A sum of squares for the transverse-field Ising model on an infinite stub chain

Each site has a spin ½ with Pauli matrices X, Y, Z, and a string is a product of these. H is the sum of h over all shifts of the site numbers by multiples of 3. Enclose the ground-state energy per cell, e₀, for
  (a) h = 2Z₁Z₂ − Z₁Z₃ − Z₃Z₄ − 2X₁ − 3X₂ − 3X₃
  (b) h = 3Z₁Z₂ + Z₁Z₃ + Z₃Z₄ − 2X₁ − 3X₂ − 3X₃

Bounds are rounded outwards (lower ones down, upper ones up). Unless stated otherwise, percentages come from the rounded numbers as printed.

(a) Giving each term its own lowest eigenvalue, e₀ ≥ −12. The aim is to write the energy as a constant plus squares A†A, whose means cannot be negative. H is unchanged by shifts. Average the ground state over them, and write ≃ between operators that then have equal means. In A†A, two strings with real coefficients leave a cross term only if they commute, and a relative factor i reverses that. Take
  A₁ = 10 + 6Z₁Z₂ − 9X₂ − 2iY₁Z₂
    A₁†A₁ = 221 + 120Z₁Z₂ − 180X₂ − 24X₁ + 36Y₁Y₂
  A₂ = 10 − 3Z₃Z₄ − 9X₄ + 4iZ₄Y₅ − Z₁Z₄
    A₂†A₂ = 207 − 60Z₃Z₄ − 180X₄ − 20Z₁Z₄ + 6Z₁Z₃ − 72Y₄Y₅ ≃ 207 − 60Z₃Z₄ − 180X₁ − 20Z₁Z₄ + 6Z₁Z₃ − 72Y₁Y₂
  A₃ = 1 − 6Z₃Z₄ + 6iY₃Z₄ + 2Z₁Z₄
    A₃†A₃ = 77 − 12Z₃Z₄ + 4Z₁Z₄ − 72X₃ − 24Z₁Z₃
Let W = 2A₁†A₁ + A₂†A₂ + 5A₃†A₃, and compare it with the energy term by term:
operator | coefficient in W | in 120h
Z₁Z₂ | 2·120 = 240 | 240
Z₁Z₃ | 6 + 5·(−24) = −114 | −120
Z₃Z₄ | −60 + 5·(−12) = −120 | −120
X₁ | 2·(−24) − 180 = −228 | −240
X₂ | 2·(−180) = −360 | −360
X₃ | 5·(−72) = −360 | −360
Y₁Y₂ | 2·36 − 72 = 0 | 0
Z₁Z₄ | −20 + 5·4 = 0 | 0
1 | 2·221 + 207 + 5·77 = 1034 | 0
So 120h ≃ W − 1034 − 6Z₁Z₃ − 12X₁. As ⟨W⟩ ≥ 0 and no string's mean exceeds 1 in size, e₀ ≥ (−1034 − 6 − 12)/120 = −263/30 ≥ −8.7667.

For an upper bound, start from the state with X₁ = X₂ = X₃ = 1, repeated every three sites. With c = cos θ and s = sin θ, U = exp(iθG/2) has U†PU = cP + i·sPG if P anticommutes with G. Apply U, with all its repeats, in turn for
  G = Y₁Z₂, c₁ = 12/13, s₁ = −5/13
  G = Y₃Z₄, c₂ = 40/41, s₂ = 9/41
  G = Z₁Y₃, c₃ = 40/41, s₃ = 9/41
Only products of the fixed strings have nonzero means in the starting state, so ⟨Z₁Z₂⟩ = s₁ = −5/13, ⟨Z₁Z₃⟩ = c₂s₃ = 360/1681, ⟨Z₃Z₄⟩ = s₂c₃ = 360/1681, ⟨X₁⟩ = c₁c₂c₃ = 19200/21853, ⟨X₂⟩ = c₁ = 12/13, ⟨X₃⟩ = c₂c₃ = 1600/1681. This gives ⟨h⟩ = 2·(−5/13) − 360/1681 − 360/1681 − 2·(19200/21853) − 3·(12/13) − 3·(1600/1681) ≤ −8.5794.

Hence −8.7667 ≤ e₀ ≤ −8.5794, a gap of 2.2% of the trial energy's depth below the spectrum's mean (at 0). A ring of 12 sites gives −8.598 (uncertified). Of the unrounded lower bound's slack in that ring, in shares rounded to add up, the squares in turn hold 5%, 44%, 21%, and the leftover terms 30%.

(b) Term by term, e₀ ≥ −13. Average as before. Take
  A₁ = 4 + Z₁Z₃ + Z₃Z₄ − 3X₃
    A₁² = 27 + 8Z₁Z₃ + 8Z₃Z₄ − 24X₃ + 2Z₁Z₄
  A₂ = 5 − 5X₄ + 3iZ₄Y₅ − Z₁Z₄
    A₂†A₂ = 60 − 50X₄ − 10Z₁Z₄ − 30Y₄Y₅ ≃ 60 − 50X₁ − 10Z₁Z₄ − 30Y₁Y₂
  A₃ = 3Z₁ + 4Z₂ − iY₁ − 3iY₂
    A₃†A₃ = 35 + 24Z₁Z₂ − 6X₁ − 24X₂ + 6Y₁Y₂
Let W = 5A₁² + A₂†A₂ + 5A₃†A₃:
operator | in W | in 40h
Z₁Z₂ | 5·24 = 120 | 120
Z₁Z₃ | 5·8 = 40 | 40
Z₃Z₄ | 5·8 = 40 | 40
X₁ | −50 + 5·(−6) = −80 | −80
X₂ | 5·(−24) = −120 | −120
X₃ | 5·(−24) = −120 | −120
Z₁Z₄ | 5·2 − 10 = 0 | 0
Y₁Y₂ | −30 + 5·6 = 0 | 0
1 | 5·27 + 60 + 5·35 = 370 | 0
So 40h ≃ W − 370. As ⟨W⟩ ≥ 0, e₀ ≥ −37/4 = −9.25.

For an upper bound, start from the state with X₁ = X₂ = X₃ = 1, repeated every three sites. Apply U, with all its repeats, in turn for
  G = Z₁Y₂, c₁ = 15/17, s₁ = −8/17
  G = Z₁Y₃, c₂ = 40/41, s₂ = −9/41
  G = Y₃Z₄, c₃ = 40/41, s₃ = −9/41
Then ⟨Z₁Z₂⟩ = s₁ = −8/17, ⟨Z₁Z₃⟩ = s₂c₃ = −360/1681, ⟨Z₃Z₄⟩ = c₂s₃ = −360/1681, ⟨X₁⟩ = c₁c₂c₃ = 24000/28577, ⟨X₂⟩ = c₁ = 15/17, ⟨X₃⟩ = c₂c₃ = 1600/1681. This gives ⟨h⟩ = 3·(−8/17) − 360/1681 − 360/1681 − 2·(24000/28577) − 3·(15/17) − 3·(1600/1681) ≤ −9.0222.

Hence −9.25 ≤ e₀ ≤ −9.0222, a gap of 2.5% of the trial energy's depth below the spectrum's mean (at 0). A ring of 12 sites gives −9.055. The squares hold 49%, 49%, 2%.